Klein–Gordon levels of a spinless particle in a half-screened charge, from both sides

In the continuum in three dimensions (ħ = c = 1, unit mass), (E − V)²ψ = (1 − ∇²)ψ with V = −0.225(1 + e^(−0.2r))/r. The less singular solution is taken at r = 0. Bound the lowest positive E for ℓ = 0, ℓ = 1 and ℓ = 2. Errors are relative to the binding energy 1 − E.

Bounds are rounded outwards (lower ones down, upper ones up). Errors come from the printed numbers.

In each sector, and for any φ(r), completing a square gives 1 − ∇² ≥ M = 1 + φ′ + (2ℓ + 2)φ/r − φ². A solution needs (E − V)² ≥ M somewhere, and V ≤ 0, so E ≥ inf L with L = V + √M. From above, a trial energy E < 1 is at or above the level once ⟨(E − V)²⟩ ≥ 1 + ⟨p²⟩ in some state, so any reduced radial function u gives E ≤ ⟨V⟩ + √(1 + ⟨p²⟩ − ⟨V²⟩ + ⟨V⟩²). From a simple start, and with coefficients from convex optimization, each step adds the term that does best and can be rounded and proved in interval arithmetic, with near ties going to the shorter formula. A few of the others, picked by rank, are compared with it, using unrounded and uncertified optima. The tables give L at a few radii, the lower bound's error, and the time to round and prove it. Errors are measured from the middle of a validated node count's interval.

Take ℓ = 0. As V ≥ −0.45/r, N = ½ + √(0.25 − 0.2025) ≈ 0.717945 gives E ≥ N/√(N² + 0.2025) ≥ 0.847 (33%).
1. With φ = 0.3/r + 0.497, M = 0.21/r² + 0.6958/r + 0.752991 and L ≥ 0.867, tightest at r ≈ 0.34 and ∞.
2. Adding r/(5 + r) removes 92% of the error. That gain would be 95% as large with e^(−0.2r) and 31% with 1/(0.2 + r). With φ = 0.2821/r + 0.533 − 0.065r/(5 + r), M = 0.20251959/r² + 0.7652814/r + 0.715911 − 0.158327/(5 + r) + 0.06929r/(5 + r) + 0.065r/(5 + r)² − 0.004225r²/(5 + r)² and L ≥ 0.8832, tightest at r ≈ 1.2.
3. Adding e^(−0.5r) removes 98% of the error. That gain would be 95% as large with r e^(−0.2r) and 34% with r/√(25 + r²). With φ = 0.282056/r + 0.5474 − 0.083r/(5 + r) − 0.02105e^(−0.5r), φ′ + 2φ/r = 0.282056/r² + 1.0948/r − 0.083(15 + 2r)/(5 + r)² + 0.010525(r − 4)e^(−0.5r)/r and L ≥ 0.884583, tightest at r ≈ 0.55 and 2.3.
4. Adding r/√(4 + r²) removes 32% of the error. That gain would be 73% as large with e^(−0.2r) and 14% with r/(0.1 + r). With φ = 0.282056/r + 0.55 − 0.084r/(5 + r) − 0.0237e^(−0.5r) − 0.001826r/√(4 + r²), φ′ + 2φ/r = 0.282056/r² + 1.1/r − 0.084(15 + 2r)/(5 + r)² + 0.01185(r − 4)e^(−0.5r)/r − 0.003652(6 + r²)/(4 + r²)^(3/2) and L ≥ 0.884591, tightest at r ≈ 0.67 and 3.2.
A node count gives 0.8846081 < E < 0.8846082.
step | L(0.1) | L(0.68) | L(1.8) | L(3.6) | L(7) | error | time
1 | 0.903 | 0.874 | 0.885 | 0.888 | 0.885 | 15% | 40 ms
2 | 0.8916 | 0.8840 | 0.8836 | 0.8854 | 0.8864 | 1.2% | 0.1 s
3 | 0.884670 | 0.884585 | 0.884588 | 0.884617 | 0.884832 | 0.022% | 0.3 s
4 | 0.884646 | 0.884592 | 0.884609 | 0.884594 | 0.884747 | 0.015% | 0.4 s
u = r e^(−0.63r) has ⟨p²⟩ = 0.3969, ⟨V⟩ ≈ −0.2473 and ⟨V²⟩ ≈ 0.1401, so the root is about 1.1480 and E ≤ 0.901 (14%). u = r^0.72 e^(−0.516r) has ⟨p²⟩ ≈ 0.6051273, ⟨V⟩ ≈ −0.2861951 and ⟨V²⟩ ≈ 0.3162006, so the root is about 1.1708263 and E ≤ 0.884632 (0.021%). The Schrödinger level, near 0.9320 with its rest mass, is too high by about 41%.

Take ℓ = 1. As V ≥ −0.45/r, N = ½ + √(2.25 − 0.2025) ≈ 1.93091 gives E ≥ N/√(N² + 0.2025) ≥ 0.9739 (222%).
1. With φ = 0.5/r + 0.1276, M = 1.25/r² + 0.3828/r + 0.98371824 and L ≥ 0.99139, tightest at r ≈ 7.1 and 36.
2. Adding r/(25 + r²) removes 92% of the error. That gain would be 93% as large with r/√(4 + r²). With φ = 0.23/r + 0.1192 + 0.324r/(25 + r²), M = 0.6371/r² + 0.421968/r + 0.98579136 + 1.47096/(25 + r²) − 0.0772416r/(25 + r²) − 0.752976r²/(25 + r²)² and L ≥ 0.991859, tightest at r ≈ 8.5 and 20.
3. Adding r e^(−2r) removes 45% of the error. That gain would be 76% as large with r/(2 + r). With φ = 0.217/r + 0.119 + 0.3353r/(25 + r²) − 0.28r e^(−2r), φ′ + 4φ/r = 0.651/r² + 0.476/r + 0.3353(125 + 3r²)/(25 + r²)² + 0.28(2r − 5)e^(−2r) and L ≥ 0.991877, tightest at r ≈ 8.0 and 20.
A node count gives 0.9918987 < E < 0.9918988.
step | L(4) | L(8.6) | L(15) | L(25) | L(40) | error | time
1 | 0.99437 | 0.99147 | 0.99162 | 0.99145 | 0.99140 | 6.3% | 40 ms
2 | 0.991917 | 0.991863 | 0.991871 | 0.991873 | 0.992014 | 0.49% | 0.1 s
3 | 0.991886 | 0.991879 | 0.991889 | 0.991892 | 0.992035 | 0.27% | 0.2 s
u = r² e^(−0.16r) has ⟨p²⟩ = 16/625 = 0.0256, ⟨V⟩ = −293913/14280500 ≈ −0.020581 and ⟨V²⟩ ≈ 0.000671, so the root is about 1.012597 and E ≤ 0.99202 (1.5%). u = r^1.7 e^(−0.133r) has ⟨p²⟩ ≈ 0.0247126, ⟨V⟩ ≈ −0.0202191 and ⟨V²⟩ ≈ 0.0007161, so the root is about 1.0121291 and E ≤ 0.991910 (0.14%).

Take ℓ = 2. As V ≥ −0.45/r, N = ½ + √(6.25 − 0.2025) ≈ 2.95917 gives E ≥ N/√(N² + 0.2025) ≥ 0.98863 (297%).
1. With φ = 0.26/r + 0.0711, M = 1.2324/r² + 0.389628/r + 0.99494479 and L ≥ 0.997097, tightest at r ≈ 39.
2. Adding r/√(2500 + r²) removes 93% of the error. That gain would be 96% as large with r e^(−0.01r). With φ = 0.364/r + 0.0588 + 0.01513r/√(2500 + r²), M = 1.687504/r² + 0.3099936/r + 0.99654256 + 0.09489536/√(2500 + r²) − 0.001779288r/√(2500 + r²) − 0.0002289169r²/(2500 + r²) − 0.01513r²/(2500 + r²)^(3/2) and L ≥ 0.9971365, tightest at r ≈ 34 and 79.
3. Adding r e^(−0.2r) removes 45% of the error. That gain would be 78% as large with e^(−0.2r). With φ = 0.27/r + 0.0643 + 0.00996r/√(2500 + r²) + 0.00275r e^(−0.2r), φ′ + 6φ/r = 1.35/r² + 0.3858/r + 0.01992(8750 + 3r²)/(2500 + r²)^(3/2) + 0.00055(35 − r)e^(−0.2r) and L ≥ 0.9971379, tightest at r ≈ 29 and 68.
A node count gives 0.997139612 < E < 0.997139613.
step | L(10) | L(28) | L(43) | L(63) | L(100) | error | time
1 | 0.997310 | 0.997137 | 0.997100 | 0.997148 | 0.997232 | 1.5% | 50 ms
2 | 0.9971518 | 0.9971386 | 0.9971378 | 0.9971376 | 0.9971384 | 0.11% | 0.2 s
3 | 0.9971458 | 0.9971380 | 0.9971390 | 0.9971381 | 0.9971414 | 0.060% | 0.2 s
u = r³ e^(−0.078r) has ⟨p²⟩ = 0.006084, ⟨V⟩ ≈ −0.005891419 and ⟨V²⟩ ≈ 0.000042465, so the root is about 1.003033521 and E ≤ 0.9971422 (0.090%). u = r^2.81 e^(−0.0728r) has ⟨p²⟩ ≈ 0.006046019, ⟨V⟩ ≈ −0.005874449 and ⟨V²⟩ ≈ 0.000042950, so the root is about 1.003014246 and E ≤ 0.99713980 (0.0066%).

Without the node counts, the best bounds above put the steps from one of these levels to the next between 0.107245 and 0.107319, and between 0.005227 and 0.005263.